Ground state of a quantum graph with two independent loops and ten Dirichlet ends

The wires are AB, AC, BE, CD, DG, EF, EH, FI, GJ, GM, HK, HN, IL, KN, LM, AO, BO, CO, DO, FO, IO, KO, LO, MO, NO of length 1. On each, the Hamiltonian is −d²/dx². At an end marked O, ψ = 0. At the vertices A to N, ψ is continuous and its outgoing slopes add up to zero. Bound the lowest level λ₁.

Bounds are rounded outwards (lower ones down, upper ones up), and the tabulated energies are rounded up. Gaps come from the printed bounds.

The total length is 25, and cutting GJ would isolate a part from O, so rearrangement onto an interval with one free end gives λ₁ ≥ π²/2500 ≥ 0.00394.

The torsion function w solves −w″ = 1. Its vertex values, named after the vertices, obey Σ(own − neighbour's)/ℓ = Σℓ/2, summed over a vertex's wires, of lengths ℓ:

6A − 2B − 2C = 3
−2A + 6B − 2E = 3
−2A + 6C − 2D = 3
−2C + 6D − 2G = 3
−2B + 6E − 2F − 2H = 3
−2E + 6F − 2I = 3
−2D + 6G − 2J − 2M = 3
−2E + 6H − 2K − 2N = 3
−2F + 6I − 2L = 3
−2G + 2J = 1
−2H + 6K − 2N = 3
−2I + 6L − 2M = 3
−2G − 2L + 6M = 3
−2H − 2K + 6N = 3

So (A, B, C, D, E, F, G, H, I, J, K, L, M, N) = (421, 481, 428, 509, 668, 481, 745, 688, 421, 863, 521, 428, 509, 521)/236.

wire | ℓ | w, with x from the first end | maximum | ∫w | ∫w²
AB | 1 | 421/236 + 89x/118 − x²/2 | 2.068 at x = 89/118 | 1.9944 | 3.984
AC | 1 | 421/236 + 125x/236 − x²/2 | 1.924 at x = 125/236 | 1.8821 | 3.544
BE | 1 | 481/236 + 305x/236 − x²/2 | 2.831 at E | 2.5177 | 6.392
CD | 1 | 107/59 + 199x/236 − x²/2 | 2.169 at x = 199/236 | 2.0685 | 4.290
DG | 1 | 509/236 + 3x/2 − x²/2 | 3.157 at G | 2.7401 | 7.593
EF | 1 | 167/59 − 69x/236 − x²/2 | 2.831 at E | 2.5177 | 6.392
EH | 1 | 167/59 + 69x/118 − x²/2 | 3.001 at x = 69/118 | 2.9562 | 8.741
FI | 1 | 481/236 + 29x/118 − x²/2 | 2.068 at x = 29/118 | 1.9944 | 3.984
GJ | 1 | 745/236 + x − x²/2 | 3.657 at J | 3.4901 | 12.203
GM | 1 | 745/236 − x/2 − x²/2 | 3.157 at G | 2.7401 | 7.593
HK | 1 | 172/59 − 49x/236 − x²/2 | 2.915 at H | 2.6448 | 7.038
HN | 1 | 172/59 − 49x/236 − x²/2 | 2.915 at H | 2.6448 | 7.038
IL | 1 | 421/236 + 125x/236 − x²/2 | 1.924 at x = 125/236 | 1.8821 | 3.544
KN | 1 | 521/236 + x/2 − x²/2 | 2.333 at x = 1/2 | 2.2910 | 5.250
LM | 1 | 107/59 + 199x/236 − x²/2 | 2.169 at x = 199/236 | 2.0685 | 4.290
AO | 1 | 421/236 − 303x/236 − x²/2 | 1.784 at A | 0.9753 | 1.218
BO | 1 | 481/236 − 363x/236 − x²/2 | 2.038 at B | 1.1024 | 1.563
CO | 1 | 107/59 − 155x/118 − x²/2 | 1.814 at C | 0.9901 | 1.256
DO | 1 | 509/236 − 391x/236 − x²/2 | 2.157 at D | 1.1617 | 1.739
FO | 1 | 481/236 − 363x/236 − x²/2 | 2.038 at F | 1.1024 | 1.563
IO | 1 | 421/236 − 303x/236 − x²/2 | 1.784 at I | 0.9753 | 1.218
KO | 1 | 521/236 − 403x/236 − x²/2 | 2.208 at K | 1.1871 | 1.817
LO | 1 | 107/59 − 155x/118 − x²/2 | 1.814 at L | 0.9901 | 1.256
MO | 1 | 509/236 − 391x/236 − x²/2 | 2.157 at M | 1.1617 | 1.739
NO | 1 | 521/236 − 403x/236 − x²/2 | 2.208 at N | 1.1871 | 1.817

For a positive function, the least value of −w″/w is a lower bound (Barta), so λ₁ ≥ 1/max w ≥ 0.2734. As a trial state, w gives λ₁ ≤ ∫w/∫w² ≈ 47.266/107.06, at most 0.4415.

Grounding one more vertex (ψ = 0 there) gives a lowest level of at most λ₂. The new torsion function peaks at 3.473 for A, 3.564 for B, 3.184 for C, 2.950 for D, 3.574 for E, 3.564 for F, 2.955 for G, 3.618 for H, 3.473 for I, 2.977 for J, 3.639 for K, 3.184 for L, 2.950 for M and 3.639 for N. With D grounded it has A = 19029/12986, B = 12386/6493, C = 6418/6493, E = 17904/6493, F = 12895/6493, G = 23675/12986, H = 37383/12986, I = 22083/12986, J = 15084/6493, K = 28431/12986, L = 10490/6493, M = 10689/6493, N = 28431/12986 and peaks on EH, so Barta gives λ₂ ≥ 0.338.

The energy of w is 47.266/107.06 ≈ 0.4415, and its variance is 25/107.06 − 0.4415² ≈ 0.0386. Temple's inequality needs λ₂ above that energy, so 0.338 is of no use with w. Each further step solves −v″ = w and replaces w by v. The table gives its energy and variance, and Temple's bound both with λ₂ ≥ 0.338 and with λ₂ ≥ 0.483, which an exact count of levels proves.

step | upper | variance | lower, with 0.338 | with 0.483 | smaller gap/upper | time so far
1 | 0.4415 | 0.0386 | no bound | no bound | – | <1 ms
2 | 0.42731 | 0.00151 | no bound | 0.4001 | 6.4% | 3 ms
3 | 0.4250 | 0.000354 | no bound | 0.4188 | 1.5% | 5 ms
4 | 0.42401 | 0.00016 | no bound | 0.4212 | 0.66% | 9 ms

With the bound on λ₂ at 1.14 times the last energy, this converges slowly. On a wire of length ℓ, a solution of energy k² is fixed by its end values, which allows an exact count. The number of levels below k² is Σ⌊kℓ/π⌋ plus the number of negative Gaussian pivots of the vertex matrix with diagonal Σ cot kℓ and off-diagonals −1/sin kℓ.

Here every kℓ is below π, so only the pivots count.

k | pivots, A to N | count
0.6494 | 3.95, 3.26, 3.11, 3.07, 3.06, 3.06, 3.06, 2.80, 2.97, 0.422, 2.94, 3.02, 0.201, 0.0076 | 0
0.6495 | 3.95, 3.26, 3.11, 3.07, 3.06, 3.06, 3.06, 2.79, 2.97, 0.422, 2.94, 3.02, 0.199, −0.00061 | 1

The count alone gives 0.42172 ≤ λ₁ ≤ 0.42186.